A one-dimensional mixture of two Bose gases and one Fermi gas with contact repulsion

Spinless particles fill an infinite line, with ħ = 1, total density 1 and pair potentials λc δ(x − x′). We bound the ground-state energy per particle, E, at λ = 0.02, 0.1, 0.5 and 2.

Species | Density | Mass | c with A | c with B | c with C
A (boson) | 0.3 | 1 | 3 | 1 | 1
B (boson) | 0.2 | 1 | 1 | 2 | 3
C (fermion) | 0.5 | 1 | 1 | 3 | –

Bounds on E and e(γ) are rounded outwards (lower ones down, upper ones up). Gaps come from the printed numbers.

A Lieb–Liniger gas of density n, inverse mass μ and coupling g has the energy density μn³e(γ)/2, with γ = g/(μn). Here e rises from γ at weak coupling to π²/3, and is enclosed from its integral equation, at the unrounded γ. The lowest state of any symmetry is bosonic, so this is a lower bound for any set of species that share μ and g. Split H into such pieces, where the μ's of those that hold a species add to at most its 1/mass, and the g's of those that hold a pair to at most its λc. The pieces' energies add to a lower bound. Like fermions never meet, so their coupling counts as ∞.

λ | Piece | n | μ | g | γ | e(γ) ≥ | Energy
0.02 | ABC | 1 | 0.0086 | 0.02 | 2.33 | 1.158 | 0.00498
0.02 | BC | 0.7 | 0.0044 | 0.02 | 6.49 | 1.982 | 0.00150
0.02 | A | 0.3 | 0.9914 | 0.04 | 0.134 | 0.1147 | 0.00154
0.02 | C | 0.5 | 0.987 | ∞ | ∞ | 3.289 | 0.20289
So E ≥ 0.2109. Unused coupling: BC 0.02.
0.1 | ABC | 1 | 0.043 | 0.1 | 2.33 | 1.1580 | 0.02490
0.1 | BC | 0.7 | 0.022 | 0.1 | 6.49 | 1.9824 | 0.00748
0.1 | A | 0.3 | 0.957 | 0.2 | 0.697 | 0.48085 | 0.00621
0.1 | C | 0.5 | 0.935 | ∞ | ∞ | 3.2898 | 0.19225
So E ≥ 0.2308. Unused coupling: BC 0.1.
0.5 | ABC | 1 | 0.22 | 0.5 | 2.27 | 1.141 | 0.1255
0.5 | BC | 0.7 | 0.11 | 0.5 | 6.49 | 1.982 | 0.0374
0.5 | A | 0.3 | 0.78 | 1 | 4.27 | 1.638 | 0.0172
0.5 | C | 0.5 | 0.67 | ∞ | ∞ | 3.289 | 0.1377
So E ≥ 0.317. Unused coupling: BC 0.5.
2 | ABC | 1 | 0.65 | 2 | 3.08 | 1.372 | 0.4459
2 | BC | 0.7 | 0.346 | 2 | 8.26 | 2.170 | 0.1288
2 | A | 0.3 | 0.35 | 4 | 38.1 | 2.970 | 0.0140
2 | C | 0.5 | 0.004 | ∞ | ∞ | 3.289 | 0.0008
So E ≥ 0.589. Unused coupling: BC 2.

From above, a group of species shares one Lieb–Liniger wavefunction, with μ averaged over its particles and g over its pairs. Groups that overlap are independent, and add the mean field λc n n′ for each two of their species. Separate domains divide the line; n is then the density inside one, and its energy is weighted by its share.

λ | Group | Domain (share) | n | μ | g | γ | e(γ) ≤ | Energy
0.02 | A | 1 (1) | 0.3 | 1 | 0.06 | 0.200 | 0.16463 | 0.00222
0.02 | B | 1 (1) | 0.2 | 1 | 0.04 | 0.200 | 0.16463 | 0.00066
0.02 | C | 1 (1) | 0.5 | 1 | ∞ | ∞ | 3.2899 | 0.20562
Mean field adds 0.01020, so E ≤ 0.2187.
0.1 | A | 1 (1) | 0.3 | 1 | 0.3 | 1.00 | 0.6393 | 0.00863
0.1 | B | 1 (1) | 0.2 | 1 | 0.2 | 1.00 | 0.6393 | 0.00256
0.1 | C | 1 (1) | 0.5 | 1 | ∞ | ∞ | 3.290 | 0.20563
Mean field adds 0.05100, so E ≤ 0.2679.
0.5 | A | 1 (1) | 0.3 | 1 | 1.5 | 5.00 | 1.769 | 0.0239
0.5 | B | 1 (1) | 0.2 | 1 | 1 | 5.00 | 1.769 | 0.0071
0.5 | C | 1 (1) | 0.5 | 1 | ∞ | ∞ | 3.290 | 0.2056
Mean field adds 0.2550, so E ≤ 0.492.
2 | A | 1 (0.81) | 10/27 | 1 | 6 | 16.2 | 2.616 | 0.0538
2 | C | 1 (0.81) | 50/81 | 1 | ∞ | ∞ | 3.290 | 0.3134
2 | B | 2 (0.19) | 20/19 | 1 | 4 | 3.80 | 1.543 | 0.1710
Mean field adds 0.3704, so E ≤ 0.909.

Method | λ = 0.02 | λ = 0.1 | λ = 0.5 | λ = 2
E ≥, pieces of one species (0.03 s per λ) | 0.2084 | 0.2168 | 0.236 | 0.253
E ≥, pieces of up to two species (0.05 s) | 0.2104 | 0.2274 | 0.293 | 0.465
E ≥, pieces of up to three species (0.06 s) | 0.2109 | 0.2308 | 0.317 | 0.589
E ≤, all independent | 0.2187 | 0.2679 | 0.492 | 1.274
E ≤, one group | 1.6450 | 1.6450 | 1.645 | 1.645
E ≤, all apart | 0.3156 | 0.4611 | 0.779 | 1.191
E ≤, best grouping | 0.2187 | 0.2679 | 0.492 | 0.909
best gap/upper bound | 3.6% | 14% | 36% | 35%